Quantum Max Cut on a graph with 13 vertices and 25 edges

On 13 qubits, hᵢⱼ = (1 − SWAPᵢⱼ)/2 projects on a singlet. Bound the top eigenvalue λ of Σ hᵢⱼ over the 25 edges 1–2, 1–8, 1–12, 2–3, 2–8, 3–4, 3–5, 4–5, 4–6, 4–7, 5–6, 5–9, 6–7, 6–9, 7–8, 7–10, 7–13, 8–9, 9–10, 9–11, 10–11, 10–13, 11–12, 11–13, 12–13.

Bounds are rounded outwards (lower ones down, upper ones up). Percentages come from the printed bounds, and the share of λ that the matching achieves is rounded down.

Any state's score bounds λ from below. A maximum cut, {1,3,5,6,8,10,11,13} | {2,4,7,9,12}, misses 1–8, 3–5, 4–7, 5–6, 10–11, 10–13, 11–13, and scores 18/2 as a product state. Singlets on the matching 1–12, 2–3, 4–7, 5–6, 9–11, 10–13 leave 1/4 on the other edges, and score 6 + 19/4 = 10.75.

From above, a star of d edges has Σh ≤ (d+1)/2, so the positive parts of 2⟨h⟩ − 1 form a fractional matching. Its dual, yᵢ + yⱼ ≥ 1 with y = 1/2 on every vertex, gives λ ≤ (25 + 6.5)/2 = 15.75.

Squares of Hermitian operators are nonnegative, and expand by h² = h and {hᵢⱼ, hᵢₖ} = (hᵢⱼ + hᵢₖ − hⱼₖ)/2. Images are under the 4 symmetries generated by (4 5)(7 9)(11 13) and (1 2)(3 12)(4 11)(5 13)(6 10)(7 9).
  (7 − 2(h₁,₂ + h₁,₈) − 5h₁,₁₂)² = 49 − 17(h₁,₂ + h₁,₈) − 35h₁,₁₂ − 2h₂,₈ − 5(h₂,₁₂ + h₈,₁₂), weight 6, 2 images
  (9 − 2(h₁,₈ + h₂,₈) − 5(h₇,₈ + h₈,₉))² = 81 − 20(h₁,₈ + h₂,₈) − 42.5(h₇,₈ + h₈,₉) − 2h₁,₂ − 5(h₁,₇ + h₁,₉ + h₂,₇ + h₂,₉) − 12.5h₇,₉, weight 5
  (3 − 2(h₃,₄ + h₃,₅ + h₄,₅))² = 9 − 6(h₃,₄ + h₃,₅ + h₄,₅), weight 36, 2 images
  (3 − 2(h₄,₆ + h₄,₇ + h₆,₇))² = 9 − 6(h₄,₆ + h₄,₇ + h₆,₇), weight 36, 4 images
The weighted sum is ≥ 0, with constant 2×6×49 + 5×81 + 2×36×9 + 4×36×9 = 2937. Dropping non-edges, each coefficient of −h should reach 216:
  1–2: 2×6×17 + 5×2 = 214, short by 2
  1–8, 2–8: 6×17 + 6×2 + 5×20 = 214, short by 2 each
  1–12, 2–3: 6×35 = 210, short by 6 each
  3–4, 3–5, 11–12, 12–13: 36×6 = 216
  4–5, 11–13: 36×6 = 216
  4–6, 5–6, 10–11, 10–13: 36×6 = 216
  4–7, 5–9, 7–13, 9–11: 36×6 = 216
  6–7, 6–9, 7–10, 9–10: 36×6 = 216
  7–8, 8–9: 5×42.5 = 212.5, short by 3.5 each
Since h ≤ 1, λ ≤ (2937 + 25)/216 < 13.7130.

Diagonalization certifies 12.3087 ≤ λ ≤ 12.3088. Measured from the lower end, the stars are 28% off and these squares 11%. At level k of a hierarchy, a semidefinite program finds the best sum of squares of degree-k polynomials in Paulis or swaps:
  Pauli level 1 (29 moments): λ ≤ 16.7100, 36% off
  swap level 1 (632 moments, 0.2 s): λ ≤ 12.9847, 5.5% off
  Pauli level 2 (632 moments, 0.6 s): λ ≤ 12.7072, 3.2% off

Uncertified ⟨h⟩ at swap level 1 (in brackets, the top eigenstate), for one edge of each symmetry class: 0.52 (0.40) on 1–2, 0.48 (0.45) on 1–8, 0.74 (0.75) on 1–12, 0.52 (0.48) on 3–4, 0.41 (0.44) on 4–5, 0.53 (0.51) on 4–6, 0.47 (0.34) on 4–7, 0.48 (0.52) on 6–7, 0.60 (0.62) on 7–8. The relaxation puts 24.322 on the 78 pairs within {1…13}, where a total spin ≥ 1/2 allows (13 − 1)(13 + 3)/8 = 24. That constraint alone gives 12.9082, closing 11% of the gap.

Total spin 13/2 scores 0. For each lower total spin S, the top eigenvalue, and its bound from swap level 1 with ⟨hS²⟩ = S(S+1)⟨h⟩ imposed:
  S = 11/2, irrep [12,1], dimension 13 − 1 = 12: 3.551; bound 3.584
  S = 9/2, irrep [11,2], dimension 78 − 13 = 65: 6.415; bound 6.696
  S = 7/2, irrep [10,3], dimension 286 − 78 = 208: 8.697; bound 9.170
  S = 5/2, irrep [9,4], dimension 715 − 286 = 429: 10.572; bound 10.962
  S = 3/2, irrep [8,5], dimension 1287 − 715 = 572: 11.675; bound 12.197
  S = 1/2, irrep [7,6], dimension 1716 − 1287 = 429: 12.309; bound 12.908
Only S = 1/2 has a bound reaching λ.

By the printed squares alone, the matching achieves 10.75/13.7130 ≥ 78.3% of λ.